N-representability conditions beyond T1 and T2: 6 electrons in 6 orbitals of [NC···H···CH₂CH₃]⁺ with H1 1.29 Å from C2 and 1.32 Å from C4

The reacting complex [NC···H···CH₂CH₃]⁺, with H1 1.29 Å from C2 and 1.32 Å from C4, in a straight line. Its heavy atoms lie in the xy plane. Bond lengths in Å: C2–N 1.14. We keep 6 electrons in 6 localized RHF/cc-pVDZ orbitals, and freeze the other 24. Filled in the mean field: 1 = σ(C2–H1–C4), 2 = π(C2–N), 3 = πz(C2–N). Empty: 4 = π*(C2–N), 5 = πz*(C2–N), 6 = σ*(H1–C2).

H = Σ h_pq E_pq + ½ Σ (pq|rs)(E_pq E_rs − δ_qr E_ps), where E_pq = a_p†a_q + b_p†b_q, and a and b annihilate up and down electrons. Our bounds are for this finite model, defined by these rounded integrals, with h_pq = h_qp, (pq|rs) = (qp|rs) = (rs|pq) and all others zero. All energies are in millihartree.
h11 = −2931, h22 = −2867, h33 = −2867, h44 = −2512, h55 = −2512, h66 = −2323, h12 = 2, h14 = 1, h16 = 267, h24 = −97, h26 = −1, h35 = −97
(11|11) = 610, (11|22) = 334, (11|33) = 334, (11|44) = 358, (11|55) = 358, (11|66) = 626, (22|22) = 538, (22|33) = 494, (22|44) = 536, (22|55) = 497, (22|66) = 384, (33|33) = 538, (33|44) = 497, (33|55) = 536, (33|66) = 384, (44|44) = 563, (44|55) = 519, (44|66) = 411, (55|55) = 563, (55|66) = 411, (66|66) = 688
(12|12) = 14, (13|13) = 14, (14|14) = 24, (15|15) = 24, (16|16) = 161, (23|23) = 22, (24|24) = 156, (25|25) = 15, (26|26) = 15, (34|34) = 15, (35|35) = 156, (36|36) = 15, (45|45) = 22, (46|46) = 26, (56|56) = 26
(11|12) = −1, (11|16) = 34, (11|24) = 97, (11|26) = 1, (11|35) = 97, (22|12) = −1, (22|14) = −1, (22|16) = −82, (22|24) = −29, (22|35) = −26, (33|16) = −82, (33|24) = −26, (33|35) = −29, (44|16) = −89, (44|24) = −35, (44|35) = −32, (55|16) = −89, (55|24) = −32, (55|35) = −35, (66|12) = −1, (66|16) = 9, (66|24) = 112, (66|26) = 1, (66|35) = 112
(12|14) = 18, (12|24) = −1, (12|26) = −13, (12|46) = −17, (13|15) = 18, (13|36) = −13, (13|56) = −17, (14|26) = −16, (14|46) = −23, (15|36) = −16, (15|56) = −23, (16|24) = −34, (16|35) = −34, (23|25) = −1, (23|34) = −1, (23|45) = 19, (24|35) = 126, (25|34) = 15, (25|45) = −2, (26|46) = 18, (34|45) = −2, (36|56) = 18

We want a narrow window on the energy E of the lowest singlet. What should we reach for if even the three-index conditions T1 and T2 aren't enough? The variational 2-RDM (two-electron reduced density matrix) lower bound, or bootstrap, is a semidefinite program. Its unknowns are the one- and two-body moments (expectation values), and it minimizes ⟨H⟩ under conditions that the true state meets. The moments that it finds, the minimizer, need not be those of any state. They can be taken real, and averaged over spin rotations and the changes of orbitals' signs that leave H unchanged. We start with the sum rules ⟨N⟩ = 6, ⟨E_pq N⟩ = 6⟨E_pq⟩ and ⟨S²⟩ = 0, and with ⟨O†O⟩ ≥ 0 for every O that removes two electrons (the P condition), adds two (Q) or moves one (G). Once we have added the three-index conditions, we set a target for the gap. At each step we try several further conditions, and keep the cheapest that meets the target, or else the cheapest that gains at least nine tenths as much as the best.

For orbital 1, say, α1 = a1†a1, β1 = b1†b1, α1′ = 1 − α1, n1 = E11, m1 = 2 − n1, S1 is its spin, and z1 and s1 project on zero and single occupation. A configuration lists the number of electrons in each orbital. The upper bound comes from a trial state, here the lowest singlet eigenvector, at −11196.967. Its main configurations, with their weights rounded down, are 222000 92.5%, 211110 2.3%, 202200 1.8%, 220020 1.8%, 022002 0.81%, 200220 0.18%. Numbers are computed in floating point unless they are called proved. Proved bounds are rounded outwards. Unproved energies and gains can be off by 1 in their last digit, as we round them so that they add up. Working uses the printed numbers, an expectation value given without working uses the unrounded moments, and a 0 may be a small number rounded.

P, Q and G give −11203.691, which leaves a gap of 6.724. We show a few of the moments, rounded, in units of 10⁻⁴. We mostly pick ones that differ a lot from the trial state's, or that a test below depends on.
moment | meaning | trial state | minimizer
z1 | σ(C2–H1–C4) empty | 90 | 118
m1m2 | holes in σ(C2–H1–C4) times holes in π(C2–N) | 30 | 125
m1m3 | holes in σ(C2–H1–C4) times holes in πz(C2–N) | 30 | 125
S1·S3 | spin correlation of σ(C2–H1–C4) and πz(C2–N) | −12 | −11
E61² | a pair from σ(C2–H1–C4) to σ*(H1–C2) | −1864 | −2043
E31E65 | electrons from σ(C2–H1–C4) to πz(C2–N) and from πz*(C2–N) to σ*(H1–C2) | 229 | 319
E42E53 | electrons from π(C2–N) to π*(C2–N) and from πz(C2–N) to πz*(C2–N) | −2918 | −3234
Against the trial state, the minimizer changes the terms of H that move no electrons by +9.43. Among the others, it saves most on moving two electrons from π(C2–N) and πz(C2–N) to π*(C2–N) and πz*(C2–N) (−7.73), then a pair from σ(C2–H1–C4) to σ*(H1–C2) (−2.89), then a pair from π(C2–N) to π*(C2–N) (−2.64).
With K = n4 + n5 + n6 electrons excited, ⟨K(K − 1)⟩/⟨K⟩ would be 1 for double excitations alone. It is 1.14 in the trial state and 1.33 in the minimizer, whose excitations come in larger bunches.

Erdahl's T1 condition is ⟨O†O + OO†⟩ ≥ 0 for any sum O of products of three annihilators. The three-body terms cancel. T2 is like T1, but for products of a creator followed by two annihilators. The negative eigenvalues of the whole T1 matrix, over spin orbitals, add up to −846 in those units, with most weight on products of the orbitals 156 (13%), 146 (13%), 234 (7%) and 235 (7%). Those of T2 add up to −4235, led by 3†16 (4%), 2†16 (4%), 1†16 (4%) and 5†35 (3%).

To find the numbered tests, we scan thousands of simple inequalities at the minimizer, and pick a few that it breaks, favouring short ones with a large estimated gain. For contrast, we sometimes add one that it meets.

(1) The spin of σ(C2–H1–C4) can't pair fully with π(C2–N) and πz(C2–N) at once. They have spin j ≤ 1, and its product with a spin ½ is at least −(j + 1)/2. So S1·(S2 + S3) ≥ −s1.
⟨s1 + S1·S2 + S1·S3⟩ = 4 + (−11) + (−11) = −18, which is impossible. The trial state gives 8.

(2) This tests the amplitude for moving two electrons from σ(C2–H1–C4) and π*(C2–N) to π(C2–N) and σ*(H1–C2) with the T2 operators u = b1†a1a6, v = b2†a1a4 and w = b3†a1a5, writing (u,v) for ⟨u†v + vu†⟩.
(u,u) = ⟨α1β1′α6 + α1′β1α6′⟩ = ⟨α1′ − α1′β1′ − α1′α6 + β1′α6⟩ = 120 − 118 − 119 + 119 = 2
(v,v) = ⟨α1β2′α4 + α1′β2α4′⟩ = ⟨α1′ − α1′β2′ − α1′α4 + β2′α4⟩ = 120 − 35 − 28 + 245 = 302
(w,w) = ⟨α1β3′α5 + α1′β3α5′⟩ = ⟨α1′ − α1′β3′ − α1′α5 + β3′α5⟩ = 120 − 35 − 28 + 245 = 302
(u,v) = ⟨−a6†b2†b1a4⟩ = −73
(u,w) = ⟨−a6†b3†b1a5⟩ = −73
(v,w) = ⟨−a5†b2†b3a4⟩ = 102
For O = 7u + v + w, (O,O) = 49(2) + 302 + 302 + 14(−73) + 14(−73) + 2(102) = −1138, which is impossible. The trial state gives 92.

T2′ extends T2 by letting each of its two squares add its own single annihilators, on any of the same orbitals, to O.
Adding all of T1, which costs 2695, leaves 2.488. Adding all of T2′ as well, which costs 30201, leaves 0.852.

Step 1. Together they give −11197.819, which leaves a gap of 0.852. We set a target of 0.07. The unit is now 10⁻⁵.
moment | meaning | trial state | minimizer
m2 | holes in π(C2–N) | 6666 | 6857
m3 | holes in πz(C2–N) | 6665 | 6856
n4 | electrons in π*(C2–N) | 6677 | 6868
E42² | a pair from π(C2–N) to π*(C2–N) | −27484 | −27726
E42E53 | electrons from π(C2–N) to π*(C2–N) and from πz(C2–N) to πz*(C2–N) | −29179 | −29980
Against the trial state, the minimizer changes the terms of H that move no electrons by +1.57. Among the others, it saves most on moving two electrons from π(C2–N) and πz(C2–N) to π*(C2–N) and πz*(C2–N) (−1.88).

(3) X = α1′ + α2′ + α3′ − α5 takes integer values, so X(X − 1) ≥ 0.
⟨½X(X − 1)⟩ = ⟨α5 + α1′α2′ + α1′α3′ − α1′α5 + α2′α3′ − α2′α5 − α3′α5⟩ = 3434 + 19 + 19 − 68 + 504 − 641 − 3248 = 19, so it holds. The trial state gives 36.

We can ask that a few orbitals have a positive reduced density matrix, with only the electron numbers and spins that the other orbitals can complete. Its higher moments are new unknowns, shared with any other condition on those orbitals. Three-positivity is ⟨O†O⟩ ≥ 0 for every O with terms of degree one and three, with the three-body moments as new unknowns.
A condition's cost is its number of Lagrange multipliers: one for an equation or inequality, and r(r + 1)/2 for each spin block with r rows, which makes 2034 for P, Q and G. Its least eigenvalue is that of its matrix at the current minimizer, in the moments' units, with a row for each distinct product of operators. Its gain is the rise in the bound when we add it and solve again. A density matrix has a row for each allowed state. Higher moments are chosen to make the least eigenvalue as large as possible, even where kept conditions share them.
To search for good orbitals for a type and size of condition, we find its least eigenvalue on up to 20 sets, and try those where it is lowest. Other candidates may just take the orbitals of a numbered test.
condition | cost | least eigenvalue | gain
density matrix of {1,4,6} | 105 | 0.19 | 0.000
density matrix of {1,2,4,6} | 860 | −0.12 | 0.003
density matrix of {1,3,5,6} | 860 | −0.12 | 0.003
density matrix of {2,3,4,5} | 860 | −2.7 | 0.155
density matrices of all triples | 2100 | 0.18 | 0.000
three-positivity on {2,3,4,5} | 5732 | −78 | 0.147
three-positivity on {1,2,3,4,5} | 21330 | −85 | 0.296
three-positivity on {2,3,4,5,6} | 21330 | −80 | 0.299
We keep three-positivity on {2,3,4,5,6}, and the gap falls to 0.553.

Step 2. The unit is now 10⁻⁴.
moment | meaning | trial state | minimizer
m2n5 | holes in π(C2–N) times electrons in πz*(C2–N) | 327 | 356
m3n4 | holes in πz(C2–N) times electrons in π*(C2–N) | 327 | 356
n4n5 | electrons in π*(C2–N) times electrons in πz*(C2–N) | 314 | 343
E42E53 | electrons from π(C2–N) to π*(C2–N) and from πz(C2–N) to πz*(C2–N) | −2918 | −2954
E61E53 | electrons from σ(C2–H1–C4) to σ*(H1–C2) and from πz(C2–N) to πz*(C2–N) | 416 | 495

The Brillouin conditions are ⟨[H, E_pq]⟩ = 0, which holds in any eigenstate.
condition | cost | least eigenvalue | gain
Brillouin conditions | 15 | – | 0.000
density matrix of {1,2,6} | 105 | 0.06 | 0.000
density matrix of {1,2,4,6} | 860 | −0.02 | 0.058
density matrix of {1,3,5,6} | 860 | −0.02 | 0.058
density matrix of {2,3,4,5} | 860 | −0.02 | 0.022
three-positivity on {2,3,4,5} | 5732 | 0.07 | 0.000
three-positivity on {1,2,3,4,5} | 21330 | −0.02 | 0.008
three-positivity on {1,2,4,5,6} | 21330 | −0.09 | 0.105
three-positivity on {1,3,4,5,6} | 21330 | −0.09 | 0.105
The last addition has raised the gain of the density matrix of {1,2,4,6} from 0.003 to 0.058. We keep three-positivity on {1,2,4,5,6}, and the gap falls to 0.448.

Step 3.
moment | meaning | trial state | minimizer
m2m3 | holes in π(C2–N) times holes in πz(C2–N) | 314 | 333
m3n4 | holes in πz(C2–N) times electrons in π*(C2–N) | 327 | 346
S1·S6 | spin correlation of σ(C2–H1–C4) and σ*(H1–C2) | 0 | −3
E52E43 | electrons from π(C2–N) to πz*(C2–N) and from πz(C2–N) to π*(C2–N) | 536 | 567
E61E42 | electrons from σ(C2–H1–C4) to σ*(H1–C2) and from π(C2–N) to π*(C2–N) | 416 | 510

condition | cost | least eigenvalue | gain
density matrix of {1,4,6} | 105 | 0.06 | 0.001
density matrix of {1,2,4,6} | 860 | −0.01 | 0.028
density matrix of {1,3,5,6} | 860 | −0.02 | 0.048
density matrix of {1,4,5,6} | 860 | 0 | 0.020
three-positivity on {1,4,5,6} | 5732 | 0.10 | 0.000
three-positivity on {1,2,3,5,6} | 21330 | −0.10 | 0.054
three-positivity on {1,3,4,5,6} | 21330 | −0.13 | 0.052
We keep three-positivity on {1,2,3,5,6}, and the gap falls to 0.394.

Step 4.
moment | meaning | trial state | minimizer
m3n4 | holes in πz(C2–N) times electrons in π*(C2–N) | 327 | 342
n4n5 | electrons in π*(C2–N) times electrons in πz*(C2–N) | 314 | 329
S1·S6 | spin correlation of σ(C2–H1–C4) and σ*(H1–C2) | 0 | −3
E52E43 | electrons from π(C2–N) to πz*(C2–N) and from πz(C2–N) to π*(C2–N) | 536 | 563
E61E42 | electrons from σ(C2–H1–C4) to σ*(H1–C2) and from π(C2–N) to π*(C2–N) | 416 | 493
Against the trial state, the minimizer changes the terms of H that move no electrons by +0.65. Among the others, it saves most on moving two electrons from π(C2–N) and πz(C2–N) to π*(C2–N) and πz*(C2–N) (−0.42), then two electrons from σ(C2–H1–C4) and π(C2–N) to π*(C2–N) and σ*(H1–C2) (−0.32), then two electrons from σ(C2–H1–C4) and πz(C2–N) to πz*(C2–N) and σ*(H1–C2) (−0.30).

condition | cost | least eigenvalue | gain
density matrix of {1,5,6} | 105 | 0.05 | 0.001
density matrix of {1,2,4,6} | 860 | −0.01 | 0.032
density matrix of {1,3,5,6} | 860 | −0.01 | 0.030
density matrix of {1,4,5,6} | 860 | 0 | 0.022
three-positivity on {1,4,5,6} | 5732 | 0.11 | 0.000
three-positivity on {1,2,3,4,5} | 21330 | 0.02 | 0.018
three-positivity on {1,3,4,5,6} | 21330 | 0.05 | 0.006
The last addition has cut the gain of three-positivity on {1,3,4,5,6} from 0.052 to 0.006. We keep the density matrix of {1,2,4,6}, and the gap falls to 0.362.

We stop here, at our limit of four steps.

These four additions cost 64850, and fall short of the target. Leaving out each addition in turn would lose 0.480, 0.040, 0.058 and 0.032. With our additions but without T2′, the gap would be 0.444.

For the conditions that we kept, the Lagrange multipliers write H as a constant plus terms with nonnegative expectation values (a sum-of-squares certificate, too long to print). Rounding them and the trial state, checking in exact arithmetic and rounding the result outwards proves −11197.330 ≤ E ≤ −11196.967.
Evaluating the certificate in the trial state shows where the remaining gap is, rounded so as to add up: 0.053 in G, 0.002 in all of T1, 0.116 in all of T2′, 0.121 in three-positivity on {2,3,4,5,6}, 0.019 in three-positivity on {1,2,4,5,6}, 0.043 in three-positivity on {1,2,3,5,6} and 0.008 in the density matrix of {1,2,4,6}. The other conditions have under 0.001 each.